21 + 6 unequal charges on the sphere S² with the inverse-cube repulsion 1/r³

27 classical particles lie on the unit sphere in ℝ³: 21 of kind A with charge q = 1 and 6 of kind B with charge q = 2. A pair at chord distance r has the energy qq′ times 1/r³. Enclose the lowest total energy E₀.

Bounds are rounded outwards (lower ones down, upper ones up). Unless stated otherwise, gaps come from the printed bounds, and shares of the gap are rounded so that they add up.

With t = x·y = 1 − r²/2, two unit charges have f(t) = 1/(2 − 2t)^(3/2). The zonal polynomials of S² are P₁ = t, P₂ = (3t² − 1)/2, P₃ = (5t³ − 3t)/2, P₄ = (35t⁴ − 30t² + 3)/8, … By the addition theorem, Σ_ij z_i z_j P_k(t_ij) ≥ 0 for any weights z.

First take z = q. Then any h = Σ c_k P_k ≤ f with c₁, c₂, … ≥ 0 gives E₀ ≥ [1089c₀ − 45h(1)]/2, as Σq = 33 and Σq² = 45. That is the Delsarte–Yudin problem for M = 121/5 ≈ 24.2 equal particles. If their low multipoles vanished, a particle's partners would have Σ t^j = M⟨t^j⟩ − 1, with the uniform average ⟨t^j⟩, that is −1, 7.0667, −1, 3.84, −1, 2.4571, … The best h of degree m touches f at the nodes t of their Gauss or Radau rule, with weights w, and proves 22.5 Σ w f. The table skips some m, and uses the unrounded t and w.
m | t (w) | f(t) | lower bound
1 | −0.043 (23.2) | 0.3319 | 173
2 | −1 (5.76), 0.273 (17.44) | 0.1250, 0.5707 | 240
3 | −0.600 (11.47), 0.501 (11.73) | 0.1747, 1.002 | 309
4 | −1 (2.52), −0.333 (11.68), 0.601 (9) | 0.1250, 0.2298, 1.402 | 351.4
5 | −0.792 (6.2), −0.074 (10.04), 0.669 (6.96) | 0.1474, 0.3175, 1.859 | 383.4
7 | −0.890 (3.36), −0.461 (6.71), 0.150 (7.6), 0.712 (5.53) | 0.1361, 0.2003, 0.4514, 2.292 | 403.0

A single h touches f at the same t for all pairs, whatever their charges. Instead give pairs of the kinds a and b their own h_ab = c_ab + Σ G_k[a, b] P_k ≤ f. If the matrices G_k are positive semidefinite, each multipole term T_k = ½ Σ_ij q_i q_j G_k[a_i, a_j] P_k(t_ij) is nonnegative, and E is a constant plus Σ_pairs qq′(f − h_ab) + Σ T_k. A certificate of degree 4, checked in interval arithmetic, is
h_AA = 0.892 + 1.8 P₁ + 1.69 P₂ + 1.21 P₃ + 0.55 P₄
h_AB = 0.858 + 1.61 P₁ + 1.43 P₂ + 0.93 P₃ + 0.37 P₄
h_BB = 0.811 + 1.45 P₁ + 1.21 P₂ + 0.72 P₃ + 0.25 P₄
The G_k pass an exact positivity test, with determinants 0.018, 0, 0.0063, 0.00060. The constant is qq′c_ab for each pair, less ½q² Σ_k G_k[a, a] for each particle:
E₀ ≥ 210 × 0.892 + 252 × 0.858 + 60 × 0.811 − 10.5 × 5.25 − 12 × 3.63 = 353.511.

Semidefinite programs give the best certificates. The middle columns are the dual optimum's nearest shell with at least 0.05 partners, as t (partners), and are uncertified.
degree | A around A | A around B | B around B | lower bound | seconds
1 | −0.021 (20) | −0.052 (21) | −0.083 (5) | 173 | 0.09
2 | 0.303 (14.58) | 0.261 (16.65) | 0.217 (3.29) | 240 | 0.1
4 | 0.64 (7.96) | 0.584 (7.62) | 0.522 (2.38) | 354.8 | 0.2
6 | 0.749 (4.76) | 0.68 (5.79) | 0.595 (1.32) | 407.2 | 0.3
9 | 0.769 (3.62) | 0.707 (6.35) | 0.096 (3.13) | 418.03 | 0.4
15 | 0.772 (3.52) | 0.707 (6.33) | 0.099 (3.11) | 418.62 | 0.8
24 | 0.773 (3.52) | 0.707 (6.33) | 0.095 (3.14) | 418.63 | 1.5

The best of 800 numerical descents (point group C3) has its nearest pairs in these ranges (up to four in a row).
pairs | t (partners) | energy of all such pairs
A around A | 0.8 to 0.67 (4.29), 0.51 (0.29), 0.43 to 0.14 (5.14), 0.06 to 0.01 (1.43) | 205.022
A around B | 0.74 to 0.69 (4), 0.3 to 0.1 (5.5), 0.001 (0.5), −0.06 (0.5) | 168.723
B around B | 0.63 to 0.62 (2), 0.1 (1), −0.21 (1), −0.44 (1) | 47.602
So 418.63 ≤ E₀ ≤ 421.35. Relative to the upper bound, the gap is 4.4% with a single h of degree 7, and with matrices 59% at degree 1, 43% at 2, 16% at 4, 3.4% at 6, 0.79% at 9, 0.65% at 15 and 0.65% at 24.

From unrounded values, the last gap comes from f − h on AA pairs (32%), f − h on BB pairs (15%), f − h on AB pairs (9%), T₅ (7%) and other terms, each no larger (37% in all). In the degree-24 certificate, the top eigenvectors of G₁, G₂, …, times the charges, weight a B 1.65, 1.54, 1.41, 1.25, 1.07, 0.83, 0.51, −0.13 times as much as an A, against the charge ratio 2.